Lower bounds from smaller clusters, for charges (−3, +2, +2, −1) of masses (3, 1.5, 1, 1) in a plane

Four point charges move in a continuous plane, with H = Σ pᵢ²/2mᵢ + Σᵢ<ⱼ qᵢqⱼ/rᵢⱼ and ħ = 1. Particles 1 to 4 have charges −3, +2, +2, −1 and masses 3, 1.5, 1, 1. E is the bottom of the spectrum, at zero total momentum. Labels such as 12 name groups of particles. Bound E by splitting H.

Bounds are rounded outwards (lower ones down, upper ones up). Gaps, and percentages of them, come from the printed numbers.

If H is split into pieces, E is at least the sum of their ground energies. An attraction −g/r with kinetic energy νk²/2, where the momentum k is conjugate to the separation, has the ground energy −2g²/ν. An isolated pair has ν = 1/mᵢ + 1/mⱼ:
attracting pairs | g | ν | energy alone
12 | 6 | 1 | −72
13 | 6 | 4/3 | −54
24 | 2 | 5/3 | −4.8
34 | 2 | 2 | −4

Drop the repulsions (14, 23) and divide each particle's kinetic energy equally among its attractions. Rounded down, the pairs get ν₁₂ = 0.5; ν₁₃ = 2/3; ν₂₄ = 5/6; ν₃₄ = 1, so E ≥ −2[36/0.5 + 36/(2/3) + 4/(5/6) + 4/1] = −269.60. Better, particle 1 gives all to 12; 2 gives all to 12; 3 gives all to 13; 4 gives 0.5 to 24 and 0.5 to 34. Then ν₁₂ = ν₁₃ = 1; ν₂₄ = ν₃₄ = 0.5, and E ≥ −2[2 × 36/1 + 2 × 4/0.5] = −176.00.

At zero total momentum p₁ can be eliminated, and any combination Σcₙpₙ with cⱼ − cᵢ = 1 (and c₁ = 0) is conjugate to the separation of i and j. A semidefinite program picks
k₁₂ = p₂ + 0.2p₃ + 0.36p₄, ν₁₂ = 0.966
k₁₃ = 0.12p₂ + p₃ + 0.28p₄, ν₁₃ = 1.253
k₂₄ = −0.11p₂ + 0.05p₃ + 0.89p₄, ν₂₄ = 0.758
k₃₄ = 0.03p₂ − 0.2p₃ + 0.8p₄, ν₃₄ = 0.789
To three decimals, Σνk² is 0.994p₂² + 1.325p₃² + 1.329p₄² + 0.669p₂·p₃ + 0.669p₂·p₄ + 0.656p₃·p₄, and twice the kinetic energy is p₂² + 1.333p₃² + 1.333p₄² + 0.667p₂·p₃ + 0.667p₂·p₄ + 0.667p₃·p₄. Unrounded, the latter minus the former is positive semidefinite. So E ≥ −2[36/0.966 + 36/1.253 + 4/0.758 + 4/0.789] ≥ −152.69.

A triple can also keep part of a repulsion. Each takes a positive part of the kinetic form, which fixes its three ν (rounded here, with their shares of the isolated values; the rest of each is spent in triples that lack that pair). Its energy is at least inf (hφ)/φ for its Hamiltonian h and any φ > 0 (Barta). Here log φ is a polynomial of 255 terms in compactified distances, and Bernstein expansions verify the infimum. With optimized shares:
123: potential −5.1/r₁₂ − 5.28/r₁₃ + 4/r₂₃, with ν₁₂ = 0.8395 (84%), ν₁₃ = 1.1185 (84%), ν₂₃ = 1.2880 (77%). Its pair 12 alone would have −61.97, and the triple is above −72.271.
124: potential −0.9/r₁₂ − 2/r₂₄ + 1.71/r₁₄, with ν₁₂ = 0.1604 (16%), ν₂₄ = 0.7778 (47%), ν₁₄ = 0.4326 (32%). Its pair 24 alone would have −10.29, and the triple is above −11.033.
134: potential −0.72/r₁₃ − 2/r₃₄ + 1.29/r₁₄, with ν₁₃ = 0.2139 (16%), ν₃₄ = 1.2005 (60%), ν₁₄ = 0.5617 (42%). Its pair 34 alone would have −6.664, and the triple is above −6.840.
No attraction goes to 234. So E ≥ −72.271 − 11.033 − 6.840 ≥ −90.15.

From above, 200 correlated Gaussians give E ≤ −87.83, in ball arithmetic. Relative to that energy:
pieces | E ≥ | gap | seconds
pairs, equal shares | −269.60 | 207% | –
pairs, tuned shares | −176.00 | 100% | –
pairs, mixed momenta | −152.69 | 74% | 0.03
triples | −90.15 | 2.6% | 170
Thus −90.15 ≤ E ≤ −87.83, from the row for triples. Triples close 96% of the gap that pairs leave.

The rest is uncertified. The triples' own trial energies add up to −89.32, so up to about 36% of their gap comes from bounding them, and the rest from the splitting. With the repulsions dropped, the best triples would give about −150. In the Gaussian state the repulsion is 8.49 (14) and 31.3 (23), or 61% of the pairs' gap of 64.86. Each triple's mean in that state exceeds its bound. The last column is the loss, relative to |E|, of the best splitting without that triple and its copies.
triple | mean | excess, over all copies | loss without it
123 | −71.524 | 0.747 | 45%
124 | −10.266 | 0.767 | 5.1%
134 | −6.047 | 0.793 | 4.0%

The relaxations' optimal ⟨1/r⟩, beside the Gaussian state's:
pairs | coupling | pairs' optimum | triples' optimum | Gaussians
12 | −6 | 24.8 | 21 | 21.5
13 | −6 | 19.2 | 12 | 12.4
14 | +3 | dropped | 3.2 | 2.83
23 | +4 | dropped | 7.5 | 7.83
24 | −2 | 10.6 | 4.1 | 2.99
34 | −2 | 10.1 | 4.4 | 3.15